Traces of powers of H for a compass model in a field on a star with three arms

Each site has a spin ½ with Pauli matrices X, Y, Z, and a string is a product of these. From symmetries and four moments of the spectrum, bound the lowest eigenvalue E₀ of
  (a) H = −Z₁Z₂ − X₁X₃ − Y₁Y₄ − X₁ − 2X₂ − 2X₃ − 2X₄
  (b) H = −2X₁X₂ − 2Y₁Y₃ − 2Z₁Z₄ − Y₁ − Y₂ − Y₃ − Y₄

Bounds are rounded outwards (lower ones down, upper ones up). Percentages come from the rounded numbers as printed.

(a) Let τ be the trace divided by 16, which picks out the constant term. Then τ(H) = 0 and τ(H²) = 1 + 1 + 1 + 1 + 4 + 4 + 4 = 16. The commuting pairs give
  2(−Z₁Z₂)(−2X₃) = 4Z₁Z₂X₃
  2(−Z₁Z₂)(−2X₄) = 4Z₁Z₂X₄
  2(−X₁X₃)(−X₁) = 2X₃
  2(−X₁X₃)(−2X₂) = 4X₁X₂X₃
  2(−X₁X₃)(−2X₃) = 4X₁
  2(−X₁X₃)(−2X₄) = 4X₁X₃X₄
  2(−Y₁Y₄)(−2X₂) = 4Y₁X₂Y₄
  2(−Y₁Y₄)(−2X₃) = 4Y₁X₃Y₄
  2(−X₁)(−2X₂) = 4X₁X₂
  2(−X₁)(−2X₃) = 4X₁X₃
  2(−X₁)(−2X₄) = 4X₁X₄
  2(−2X₂)(−2X₃) = 8X₂X₃
  2(−2X₂)(−2X₄) = 8X₂X₄
  2(−2X₃)(−2X₄) = 8X₃X₄
so H² = 16 + 4Z₁Z₂X₃ + 4Z₁Z₂X₄ + 2X₃ + 4X₁X₂X₃ + 4X₁ + 4X₁X₃X₄ + 4Y₁X₂Y₄ + 4Y₁X₃Y₄ + 4X₁X₂ + 4X₁X₃ + 4X₁X₄ + 8X₂X₃ + 8X₂X₄ + 8X₃X₄. Pairing equal strings, τ(H³) = −4 − 4 − 2·2 = −12 and τ(H⁴) = 16² + 4² + 4² + 2² + 4² + 4² + 4² + 4² + 4² + 4² + 4² + 4² + 8² + 8² + 8² = 612.

By Samuelson's inequality, a value taken by a fraction w of a list is within √(variance·(1/w − 1)) of its mean. With w = 1/16, E₀ ≥ −√(16·15) = −4√15 ≥ −15.4920.

The same inequality holds for the spectrum of (H − 3/2)². For (H − a)², the mean is τ(H²) + a² and the variance is τ(H⁴) − τ(H²)² − 4aτ(H³) + 4a²τ(H²). Here the mean is 16 + 9/4 = 73/4 and the variance is 612 − 256 + 72 + 144 = 572. So (E₀ − 3/2)² ≤ 73/4 + √(572·15) = 73/4 + 2√2145, and E₀ ≥ −9.0299.

The best mixed state proportional to (H − b)² has as its energy the lower root of τ(H²)x² − τ(H³)x − τ(H²)². From 16x² + 12x − 256 = 0, E₀ ≤ −4.3925. To do better, take these blocks side by side (unnormalized, with Z = 1 on ↑):
  4|↑↑↑⟩ + 5|↑↑↓⟩ + 3|↑↓↑⟩ + 4|↑↓↓⟩ + 4|↓↑↑⟩ + 3|↓↑↓⟩ + 5|↓↓↑⟩ + 4|↓↓↓⟩ on sites 1, 2 and 4, with ⟨X₁⟩ = 31/33, ⟨X₂⟩ = ⟨X₄⟩ = 32/33, ⟨Y₁Y₄⟩ = ⟨Z₁Z₂⟩ = 8/33
  |↑⟩ + |↓⟩ on site 3, with ⟨X₃⟩ = 1
A term's mean is the product of its parts' means in the blocks. This gives ⟨H⟩ = −8/33 − 31/33 − 8/33 − 31/33 − 2·(32/33) − 2 − 2·(32/33) = −272/33 ≤ −8.2424.

Hence −9.0299 ≤ E₀ ≤ −8.2424, a gap of 9.6% of the trial energy's depth below the spectrum's mean (at 0). Numerically (uncertified) E₀ ≈ −8.2426, so the lower bound has over 99% of the slack.

(b) Here τ(H²) = 4 + 4 + 4 + 1 + 1 + 1 + 1 = 16. The commuting pairs give
  2(−2X₁X₂)(−Y₃) = 4X₁X₂Y₃
  2(−2X₁X₂)(−Y₄) = 4X₁X₂Y₄
  2(−2Y₁Y₃)(−Y₁) = 4Y₃
  2(−2Y₁Y₃)(−Y₂) = 4Y₁Y₂Y₃
  2(−2Y₁Y₃)(−Y₃) = 4Y₁
  2(−2Y₁Y₃)(−Y₄) = 4Y₁Y₃Y₄
  2(−2Z₁Z₄)(−Y₂) = 4Z₁Y₂Z₄
  2(−2Z₁Z₄)(−Y₃) = 4Z₁Y₃Z₄
  2(−Y₁)(−Y₂) = 2Y₁Y₂
  2(−Y₁)(−Y₃) = 2Y₁Y₃
  2(−Y₁)(−Y₄) = 2Y₁Y₄
  2(−Y₂)(−Y₃) = 2Y₂Y₃
  2(−Y₂)(−Y₄) = 2Y₂Y₄
  2(−Y₃)(−Y₄) = 2Y₃Y₄
so H² = 16 + 4X₁X₂Y₃ + 4X₁X₂Y₄ + 4Y₃ + 4Y₁Y₂Y₃ + 4Y₁ + 4Y₁Y₃Y₄ + 4Z₁Y₂Z₄ + 4Z₁Y₃Z₄ + 2Y₁Y₂ + 2Y₁Y₃ + 2Y₁Y₄ + 2Y₂Y₃ + 2Y₂Y₄ + 2Y₃Y₄. Pairing equal strings, τ(H³) = −2·2 − 4 − 4 = −12 and τ(H⁴) = 16² + 4² + 4² + 4² + 4² + 4² + 4² + 4² + 4² + 2² + 2² + 2² + 2² + 2² + 2² = 408.

With w = 1/16, E₀ ≥ −√(16·15) = −4√15 ≥ −15.4920.

The same inequality holds for the spectrum of (H − 1/2)². Here the mean is 16 + 1/4 = 65/4 and the variance is 408 − 256 + 24 + 16 = 192. So (E₀ − 1/2)² ≤ 65/4 + √(192·15) = 65/4 + 24√5, and E₀ ≥ −7.8616.

From 16x² + 12x − 256 = 0, E₀ ≤ −4.3925. To do better, take these blocks side by side:
  −2i|↑↑↑⟩ + |↑↑↓⟩ + 3|↑↓↑⟩ + 2i|↑↓↓⟩ + 2|↓↑↑⟩ + 3i|↓↑↓⟩ + i|↓↓↑⟩ − 2|↓↓↓⟩ on sites 1, 2 and 4, with ⟨Y₁⟩ = 7/9, ⟨Y₂⟩ = ⟨Y₄⟩ = 8/9, ⟨X₁X₂⟩ = ⟨Z₁Z₄⟩ = 4/9
  |↑⟩ + i|↓⟩ on site 3, with ⟨Y₃⟩ = 1
This gives ⟨H⟩ = −2·(4/9) − 2·(7/9) − 2·(4/9) − 7/9 − 8/9 − 1 − 8/9 = −62/9 ≤ −6.8888.

Hence −7.8616 ≤ E₀ ≤ −6.8888, a gap of 14% of the trial energy's depth below the spectrum's mean (at 0). Numerically E₀ ≈ −6.8990, so the lower bound has 99% of the slack.